The 5gφ level of ON¹⁴⁺ at R = 0.6 bohr

An electron in ℝ³ has H = −½Δ − 8/r_A − 7/r_B in atomic units, with A and B fixed 0.6 apart. In ξ = (r_A+r_B)/0.6 and η = (r_B−r_A)/0.6, 5gφ has axial angular momentum m = 3, no node in ξ and one node in η. We enclose the 5gφ eigenvalue E.

Bounds are rounded outwards (lower ones down, upper ones up). Gaps and percentages come from the printed numbers, unless stated otherwise.

At R = 0 the level is the 5g state of charge 15, at −9/2. 4fφ and 5gφ never cross, so at large R they end at −2 (n = 4 on A) and −49/32 (n = 4 on B), 5gφ with parabolic numbers n₁ = 0, n₂ = 0. The united-atom series −9/2 + (28/275)R² estimates −4.4633, without proof.

With E = −(50/9)p², 2r_Ar_B(H−E) splits into
X = −∂(ξ²−1)∂ + 9/(ξ²−1) + p²(ξ²−1) − 9ξ on ξ > 1 and Y = −∂(1−η²)∂ + 9/(1−η²) + p²(1−η²) − 0.6η on |η| < 1.
Let α be X's lowest eigenvalue, and β Y's second. Both grow with p, and they cancel at the p of 5gφ. So any p and λ with α ≥ λ ≥ −β prove E ≥ −(50/9)p², and the reverse inequalities prove the reverse.

For a lower bound take p = 0.9 and λ = −20.5, and put ν = 9/2p = 5 and x = 1.8(ξ−1). Expand in Laguerre functions, f = x^(3/2) e^(−x/2) Σ cₖLₖ⁽³⁾(x), whose squared norms go as the binomials C(k+3,3). X is the diagonal 3.6(k+2) − ν(ν−1) − 9, plus D†D with D = x d/dx + x/2 − 4, minus 8.1/(x+3.6). D†D is a sum of squares that link neighbouring k. The last term is −9/4 plus more squares, since f²x/(x+3.6) is the minimum of (f−d)² + xd²/3.6 over a second series d with coefficients dₖ. Dropping the squares that reach k ≥ 3 can only lower X + 20.5. It leaves a diagonal tail ≥ 7.25 and this form, exact in the proof and rounded here:
−3.55c₀² + 0.2c₁² + 36.5c₂² + (2.5c₀ + 4c₁)² + 4(1.5c₁ + 5c₂)² + 2.25(c₀ − d₀)² + 9(c₁ − d₁)² + 22.5(c₂ − d₂)² + 2.5(d₀ − d₁)² + 12.5(d₁ − d₂)².
Gaussian elimination, here and below on the exact form, gives the pivots 4.75 (d₀), 3.88 (c₀), 22.3 (d₁), 6.87 (c₁), 26.4 (d₂), 25.6 (c₂). Each negative one counts an eigenvalue under λ, and with no negative pivot, α ≥ −20.5.

On series Σ (2l+1)uₗPₗ⁽³⁾(η) of associated Legendre functions, Y − 20.5 has the form Σ C(l+3,6)[(2l+1)(l²+l−21.1)uₗ² + 0.6(l+4)(uₗ−uₗ₊₁)² + 0.81(l+4)(l+5)(uₗ−uₗ₊₂)²/(2l+3)]. Dropping the squares that reach l ≥ 8 leaves a tail ≥ 50.9 and this symmetric 5×5 band matrix:
l | diagonal | to l+1 | to l+2 | pivot
3 | −54.46 | −4.2 | −5.04 | −54.5
4 | 5.613 | −33.6 | −37.11 | 5.94
5 | 3088 | −151.2 | −157.0 | 2903
6 | 23515 | −504 | – | 23239
7 | 110596 | – | – | 110576
With one negative pivot, β ≥ 20.5 and E ≥ −(50/9)(0.9)² ≥ −4.500.

For an upper bound keep every square, but set the coefficients with k ≥ 3 or l ≥ 8 to zero, which can only raise α and β. At p = 0.895, λ = −20.6 and ν = 900/179, X + 20.6 gives
−3.742c₀² − 0.6487c₁² + 34.18c₂² + (2.528c₀ + 4c₁)² + 4(1.528c₁ + 5c₂)² + 10(0.5279c₂)² + 2.25(c₀ − d₀)² + 9(c₁ − d₁)² + 22.5(c₂ − d₂)² + 2.514(d₀ − d₁)² + 12.57(d₁ − d₂)² + 37.71d₂²,
which is about −3.6 at (d₀, c₀, d₁, c₁, d₂, c₂) = (5, 12, −1, −5, 0, 1), so α < −20.6. Y − 20.6 gives Σ C(l+3,6)[(2l+1)(l²+l−21.2)uₗ² + 0.6(l+4)(uₗ−uₗ₊₁)² + 0.801025(l+4)(l+5)(uₗ−uₗ₊₂)²/(2l+3)]:
l | diagonal | to l+1 | to l+2 | pivot
3 | −55.22 | −4.2 | −4.984 | −55.2
4 | −1.098 | −33.6 | −36.70 | −0.779
5 | 3055 | −151.2 | −155.3 | 4473
6 | 23899 | −504 | – | 25181
7 | 112971 | – | – | 112958
With 2 negative pivots, β < 20.6 and E < −4.450.

Keeping N Laguerre and L Legendre terms, and tuning p, gives these bounds on E. The spreads are the distances between the two bounds on α, and on β, at the true p.
N | L | α spread | β spread | lower | upper | gap/(−E) | time
0 | 0 | – | – | −5.46 | none | – | 7 ms
2 | 3 | 1 | 0.6 | −4.68 | −4.35 | 7.4% | 7 ms
3 | 5 | 0.01 | 2×10⁻⁵ | −4.4627 | −4.4603 | 0.054% | 6 ms
4 | 5 | 6×10⁻⁵ | 2×10⁻⁵ | −4.461573 | −4.461556 | 0.00038% | 7 ms
5 | 7 | 2×10⁻⁶ | 2×10⁻¹⁰ | −4.46156299 | −4.46156256 | 9.6×10⁻⁶% | 9 ms
The first row, with no squares, solves 8p + 4.5/p − 20.25/p² = −8.15. With long cuts but one whole group of squares omitted, the bound is −4.94 without D†D (11% too low), −4.76 without the differences of the dₖ (6.7% too low), −4.58 without 0.6(1−η) (2.7% too low) and −4.58 without p²(1−η²) (2.7% too low). The estimate −4.4633 was 0.039% too low.

Uncertified, the eigenfunctions of X and Y for 5gφ have ⟨ξ⟩ = 5.184, ⟨ξ²⟩ = 29.58, ⟨η⟩ = 0.002 and ⟨η²⟩ = 0.275. So ⟨1/r_A⟩ = (10/3)(5.184 + 0.002)/(29.58 − 0.275) = 0.590, ⟨1/r_B⟩ = (10/3)(5.184 − 0.002)/(29.58 − 0.275) = 0.589. Their unrounded values give ⟨−½Δ⟩ = 4.38 and, by the virial theorem, dE/dR = 0.13.

Changing B's charge at R = 0.6, cuts that reach a gap of 0.01% before rounding give:
Z_B | p | N | L | E
0 | 0.48 | 4 | 5 | [−1.2801, −1.2799]
1.75 | 0.58 | 4 | 5 | [−1.8972, −1.8971]
3.5 | 0.69 | 4 | 5 | [−2.6337, −2.6336]
5.25 | 0.79 | 4 | 4 | [−3.4891, −3.4887]
7 | 0.90 | 4 | 4 | [−4.4617, −4.4615]